Charge transfer with three strictly correlated electrons on 8 sites of a simple cubic lattice

A finite lattice model has three electrons, at most one per site. The sites are A (0,0,0), B (1,0,0), C (1,1,0), D (1,1,1), E (3,0,0), F (4,0,0), G (5,0,0), H (5,1,0). The Coulomb pair energy 36/r is rounded to w = 36, 25, 21, 18, 16, 15, 12, 11, 11, 9, 9, 8, 7, 7 at squared distances r² = 1, 2, 3, 4, 5, 6, 9, 10, 11, 16, 17, 18, 25, 26. For 0 ≤ x ≤ 0.8 the mean occupations are ρ = A 0.3, B 0.8 − x, C 0.4, D x, E 0.3, F 0.3, G 0.4, H 0.5. A plan is a mixture of configurations (lists of occupied sites) with these means, and V(x) is the least mean repulsion of any plan.

The pair energies are
   B  C  D  E  F  G  H
A 36 25 21 12  9  7  7
B    36 25 18 12  9  9
C       36 16 11  9  9
D          15 11  8  9
E             36 18 16
F                36 25
G                   36

Lower bounds. For a potential u on the sites, let c be the least of repulsion minus summed u over the 56 configurations. Averaging over a plan gives V(x) ≥ c + Σ u_i ρ_i(x), a line of slope u_D − u_B. Each u below is optimal at the stated x, and a configuration that attains c is in brackets.
1. At x = 0, u = (10, 23, 12, 0, 1, 4, 0, 0) has c = 52 − 33 = 19 (ABG) and Σuρ = 27.7 − 23x, so V ≥ 46.7 − 23x.
2. At x = 0.8, u = (0, 6, 17, 16, 3, 7, 2, 3) has c = 41 − 23 = 18 (ADF) and Σuρ = 16.9 + 10x, so V ≥ 34.9 + 10x.
3. Lines 1 and 2 cross at x ≈ 0.36, where u = (0, 7, 6, 0, 0, 4, 0, 0) has c = 45 − 10 = 35 (ACF) and Σuρ = 9.2 − 7x, so V ≥ 44.2 − 7x.
4. Lines 1 and 3 cross at x ≈ 0.16, where u = (1, 14, 12, 0, 2, 5, 1, 0) has c = 45 − 18 = 27 (ACF) and Σuρ = 18.8 − 14x, so V ≥ 45.8 − 14x.
5. Lines 2 and 3 cross at x ≈ 0.55, where u = (0, 6, 6, 5, 3, 7, 2, 3) has c = 41 − 12 = 29 (ADF) and Σuρ = 12.5 − x, so V ≥ 41.5 − x.
6. Lines 3 and 4 cross at x ≈ 0.23, where u = (1, 9, 7, 0, 1, 4, 0, 0) has c = 45 − 12 = 33 (ACF) and Σuρ = 11.8 − 9x, so V ≥ 44.8 − 9x.
7. Lines 3 and 5 cross at x = 0.45, where u = (1, 7, 7, 3, 1, 5, 0, 1) has c = 45 − 13 = 32 (ACF) and Σuρ = 11 − 4x, so V ≥ 43 − 4x.

Upper bounds. At both ends, and wherever the highest line changes, a plan attains it:
x = 0: 0.3 BEH + 0.2 BCG + 0.2 BFH + 0.1 ABG + 0.1 ACF + 0.1 ACG costs 0.3·43 + 0.2·54 + 0.2·46 + 0.1·52 + 0.1·45 + 0.1·41 = 46.7.
Lines 1 and 4, x = 0.9/9 = 0.1: 0.3 BEH + 0.2 ACG + 0.2 BFH + 0.1 ACF + 0.1 BCG + 0.1 BDG costs 0.3·43 + 0.2·41 + 0.2·46 + 0.1·45 + 0.1·54 + 0.1·42 = 44.4.
Lines 4 and 6, x = 1/5 = 0.2: 0.2 ACG + 0.2 BDG + 0.2 BEH + 0.2 BFH + 0.1 ACF + 0.1 CEH costs 0.2·41 + 0.2·42 + 0.2·43 + 0.2·46 + 0.1·45 + 0.1·41 = 43.
Lines 6 and 3, x = 0.6/2 = 0.3: 0.3 BDG + 0.2 BFH + 0.2 CEH + 0.1 ACF + 0.1 ACG + 0.1 AEH costs 0.3·42 + 0.2·46 + 0.2·41 + 0.1·45 + 0.1·41 + 0.1·35 = 42.1.
Lines 3 and 7, x = 1.2/3 = 0.4: 0.4 BDG + 0.2 AEH + 0.2 CFH + 0.1 ACF + 0.1 CEH costs 0.4·42 + 0.2·35 + 0.2·45 + 0.1·45 + 0.1·41 = 41.4.
Lines 7 and 5, x = 1.5/3 = 0.5: 0.3 BDG + 0.2 CEH + 0.2 CFH + 0.1 ADF + 0.1 ADG + 0.1 AEH costs 0.3·42 + 0.2·41 + 0.2·45 + 0.1·41 + 0.1·36 + 0.1·35 = 41.
Lines 5 and 2, x = 6.6/11 = 0.6: 0.2 ADG + 0.2 BDG + 0.2 CEH + 0.2 CFH + 0.1 ADF + 0.1 DEH costs 0.2·36 + 0.2·42 + 0.2·41 + 0.2·45 + 0.1·41 + 0.1·40 = 40.9.
x = 0.8: 0.3 DEH + 0.2 ADG + 0.2 CDG + 0.2 CFH + 0.1 ADF costs 0.3·40 + 0.2·36 + 0.2·53 + 0.2·45 + 0.1·41 = 42.9.
Mixing neighbouring plans attains it in between, so V is exact throughout. Its greatest sag below its end-to-end chord is 3.4, and relative to that the largest gap was 95% with 2 lines, 17% with 3 or 4 and 4.4% with 5 or 6.

At a kink two potentials are optimal, so their difference stops a combination of counts n from fluctuating:
x | slope | in every optimal plan
0.1 | −23 → −14 | n(EFG) − 9n(AB) = −8
0.2 | −14 → −9 | n(ADH) − 4n(BC) = −3
0.3 | −9 → −7 | 2n(B) + n(ACE) = 2
0.4 | −7 → −4 | 2n(D) − n(BG) = 0
0.5 | −4 → −1 | n(ABC) = 1
0.6 | −1 → 10 | n(CD) = 1
For any bias b between −1 and 10, V(x) − bx is least at x = 0.6.